LiBe⁶⁺ at a bond length of 0.8, lowest π state: from a local energy fitted at a few configurations to a proof

An electron moves around two fixed nuclei on the z axis: A, of charge 4, at z = −0.4, and B, of charge 3, at z = 0.4. Its distances are a from A and b from B. E is the lowest level with angular momentum 1 about the z axis. In atomic units, without the constant Coulomb energy between A and B,
  H = −∇²/2 + V, with V = −4/a − 3/b.
A large variational calculation gives E ≈ −4.85914 (computed), and the continuum for this symmetry starts at 0. The task is to prove a lower bound without a basis set.

The configurations are |a − b| ≤ 0.8 ≤ a + b. Let c = (a² + b² − 0.64)/(2ab), the cosine of the angle between the directions to A and B. The lowest state is unique and has no nodes beyond those that its symmetry forces, so it is χ times a function of a and b, where χ = x + iy. As ∇²χ = 0, ∇²(χf) = χΔf, where Δf = ∇²f + 2∇χ·∇f/χ. Then
  |∇a|² = 1, |∇b|² = 1, ∇a·∇b = c, Δa = 4/a, Δb = 4/b.

The local energy of φ = χ exp(−S) is
  W = Hφ/φ = V + ΔS/2 − |∇S|²/2.
For any state ψ of this form, integration by parts gives ⟨ψ|H − W|ψ⟩ = ∫|∇ψ − ψ∇φ/φ|²/2 ≥ 0, so E ≥ inf W (Barta's inequality). Here S must be finite inside the region. It may have cusps, but no kink across a surface, which would add a delta function to W. It is easy to choose the coefficients that maximize the lowest W on a sample of configurations, but that proves nothing, since the optimum tends to push W down wherever it is not sampled. So minimize W numerically to find a counterexample, a simple configuration where W is lower, add it to the sample, and optimize again. The coefficients are rounded one at a time, optimizing the rest again. Rounding can lower W a little. The final bound is a round number just below inf W, and its gap to E comes from the printed numbers. Where W can diverge, the constraint is that its leading coefficient is not negative. Limits are for ε → 0⁺.

Take S = αa + βb + γ(a − b)² + δ ln(0.5 + a + b), for which
  W = 2(α − 2)/a + 4γ(a − b)/a + (2β − 3)/b − 4γ(a − b)/b + 2γ − 2γc + 2δ/(a(0.5 + a + b)) + 2δ/(b(0.5 + a + b)) − δ/(0.5 + a + b)² − δc/(0.5 + a + b)² − (α + 2γ(a − b) + δ/(0.5 + a + b))²/2 − (β − 2γ(a − b) + δ/(0.5 + a + b))²/2 − c(α + 2γ(a − b) + δ/(0.5 + a + b))(β − 2γ(a − b) + δ/(0.5 + a + b)).
The last two terms of S were picked by scanning about 30 simple ones, with constants sized from the variational wave function. That scan already optimized S over all configurations, and proved E ≥ −4.8753 with
  S = 1.838a + 1.276b − 0.25(a − b)² − 0.228 ln(0.5 + a + b).
Here the coefficients are found again from a sample, and the known optimum's gap to E sets how finely to round, and when to stop.

Begin with a sample of typical configurations, drawn at random from the variational wave function and moved to the nearest points of a coarse grid:
  a = 1.125, b = 1.675 (on the side of A): W ≈ −5.347 + 1.778α + 1.194β − 0.463γ + 0.7251δ − (0.7071α + 0.6438β − 0.06966γ + 0.4094δ)² − (0.2925β + 0.3217γ + 0.08863δ)²
  a = 1.5, b = 1.3 (on the side of B): W ≈ −4.9744 + 1.3333α + 1.5385β + 0.22564γ + 0.70071δ − (0.70711α + 0.59832β + 0.043514γ + 0.39558δ)² − (0.37684β − 0.15074γ + 0.1142δ)²
  a = 1, b = 0.8 (on the side of B): W ≈ −7.75 + 2α + 2.5β + 0.55γ + 1.6493δ − (0.70711α + 0.44194β + 0.10607γ + 0.49959δ)² − (0.55199β − 0.22079γ + 0.23999δ)²
  a = 0.4, b = 0.6 (on the side of A): W = −α²/2 + αβ/4 + αγ/2 − αδ/2 − β²/2 − βγ/2 − βδ/2 − γ²/5 − δ²/3 + 5α + 10β/3 + 11γ/6 + 47δ/9 − 15
  a = 1.3, b = 1.5 (on the side of A): W ≈ −5.0769 + 1.5385α + 1.3333β + 0.22564γ + 0.70071δ − (0.70711α + 0.59832β − 0.043514γ + 0.39558δ)² − (0.37684β + 0.15074γ + 0.1142δ)²

Round 1. The best coefficients for the sample are about δ = −0.46, γ = 0.85, β = 0.873 and α = 1.8351, and the lowest W in it is then −4.6060. That is above the computed E, so W must be lower somewhere else.
A counterexample is a = 0.8 + ε, b = ε (at B), where
  εW → 2β − 3.2γ + 20δ/13 − 3.
With these coefficients that is −4.7, so W → −∞. Add it to the sample.

Round 2. The best coefficients for the sample are about δ = 0.53, γ = 0.033, β = 1.146 and α = 1.032, and the lowest W in it is then −4.7585. That is above the computed E, so W must be lower somewhere else.
A counterexample is a = ε, b = 0.8 + ε (at A), where
  εW → 2α − 3.2γ + 20δ/13 − 4.
With these coefficients that is −1.2, so W → −∞. Add it to the sample.

Round 3. The best coefficients for the sample are about δ = −0.17, γ = −0.226, β = 1.272 and α = 1.7692, and the lowest W in it is then −4.8466. That is above the computed E, so W must be lower somewhere else.
A counterexample is a = 0.005, b = 0.795 (between A and B, on the side of A), where
  W ≈ −803.7736 + 400α + 2.515723β − 624.0252γ + 309.6275δ − (0.7071068α − 0.7071068β − 2.234457γ)².
With these coefficients that is −5.234. Add it to the sample.

Round 4. The best coefficients for the sample are about δ = −0.17, γ = −0.227, β = 1.273 and α = 1.7687, and the lowest W in it is then −4.8471. That is above the computed E, so W must be lower somewhere else.
A counterexample is a = 0.05, b = 0.75 (between A and B, on the side of A), where
  W ≈ −84 + 40α + 2.6667β − 48.267γ + 32.821δ − (0.70711α − 0.70711β − 1.9799γ)².
With these coefficients that is −5.120. Add it to the sample.

Round 5. The best coefficients for the sample are about δ = −0.18, γ = −0.23, β = 1.273 and α = 1.781, and the lowest W in it is then −4.8495. That is above the computed E, so W must be lower somewhere else.
A counterexample is a = 0.2, b = 0.8 (on the side of A), where
  W = −α²/2 − αβ/8 + 21αγ/20 − 3αδ/4 − β²/2 − 21βγ/20 − 3βδ/4 − 63γ²/50 − δ²/2 + 10α + 5β/2 − 29γ/4 + 47δ/6 − 95/4.
With these coefficients that is −4.973. Add it to the sample.

Round 6. The best coefficients for the sample are about δ = −0.2, γ = −0.2373, β = 1.2742 and α = 1.8045, and the lowest W in it is then −4.8547. That is above the computed E, so W must be lower somewhere else.
A counterexample is a = 0.83, b = 0.03 (on the axis, on the side of B), where
  W ≈ −104.8193 + 2.409639α + 66.66667β − 102.8112γ + 49.71009δ − (0.7071068α + 0.7071068β + 1.039863δ)².
With these coefficients that is −4.9463. Add it to the sample.

Round 7. The best coefficients for the sample are about δ = −0.199, γ = −0.238, β = 1.2746 and α = 1.8034, and the lowest W in it is then −4.8549. That is above the computed E, so W must be lower somewhere else.
A counterexample is a = 1, b = 0.2 (on the axis, on the side of B), where
  W ≈ −19 + 2α + 10β − 12.8γ + 6.36678δ − (0.707107α + 0.707107β + 0.83189δ)².
With these coefficients that is −4.9116. Add it to the sample.

Round 8. The best coefficients for the sample are about δ = −0.193, γ = −0.24, β = 1.276 and α = 1.797, and the lowest W in it is then −4.8552. That is above the computed E, so W must be lower somewhere else.
A counterexample is a = 0.5, b = 1 (on the side of A), where
  W = −0.5α² − 0.61αβ + 0.39αγ − 0.805αδ − 0.5β² − 0.39βγ − 0.805βδ − 0.39γ² − 0.4025δ² + 4α + 2β − 1.22γ + 2.5975δ − 11.
With these coefficients that is −4.9047. Add it to the sample.

Round 9. The best coefficients for the sample are about δ = −0.211, γ = −0.248, β = 1.271 and α = 1.823, and the lowest W in it is then −4.8642.
A counterexample is a = 0.7, b = 1 (on the side of A), where
  W = −α²/2 − 17αβ/28 + 33αγ/140 − 225αδ/308 − β²/2 − 33βγ/140 − 225βδ/308 − 99γ²/700 − 1125δ²/3388 + 20α/7 + 2β + 19γ/70 + 6355δ/3388 − 61/7.
With these coefficients that is −4.8818. Add it to the sample.

Round 10. The best coefficients for the sample are about δ = −0.226, γ = −0.255, β = 1.266 and α = 1.8455, and the lowest W in it is then −4.8728.
A counterexample is a = 0.78, b = 0.02 (between A and B, on the side of B), where
  W ≈ −155.1282 + 2.564103α + 100β − 144.1026γ + 78.89546δ − (0.7071068α − 0.7071068β + 2.149605γ)².
With these coefficients that is −4.8995. Add it to the sample.

Round 11. The best coefficients for the sample are about δ = −0.226, γ = −0.255, β = 1.267 and α = 1.8447, and the lowest W in it is then −4.8732.
A counterexample is a = 0.8, b = 1 (on the side of A), where
  W ≈ −8 + 2.5α + 2β + 0.55γ + 1.6493δ − (0.70711α + 0.44194β − 0.10607γ + 0.49959δ)² − (0.55199β + 0.22079γ + 0.23999δ)².
With these coefficients that is −4.8770. Add it to the sample.

Round 12. The best coefficients for the sample are about δ = −0.232, γ = −0.249, β = 1.2801 and α = 1.837, and the lowest W in it is then −4.8737.
A counterexample is a = 0.25, b = 0.55 (between A and B, on the side of A), where
  W = −α²/2 + αβ + 6αγ/5 − β²/2 − 6βγ/5 − 18γ²/25 + 8α + 40β/11 + 76γ/55 + 1280δ/143 − 236/11.
With these coefficients that is −4.8905. Add it to the sample.

Round 13. The best coefficients for the sample are about δ = −0.229, γ = −0.249, β = 1.278 and α = 1.837, and the lowest W in it is then −4.8741.
No configuration is much lower now. With S = 1.837a + 1.278b − 0.249(a − b)² − 0.229 ln(0.5 + a + b), the inequality W ≥ −4.8755, with its denominators cleared, was verified rigorously for all configurations by Bernstein subdivision. That proves E ≥ −4.8755, which leaves a gap of 0.016 to the computed E. This bound is worse than the −4.8753 that the scan had already proved. Without rounding, the lowest W in the sample could reach −4.8739 (computed). So no coefficients can give more than about that, and the rest of the gap needs more terms.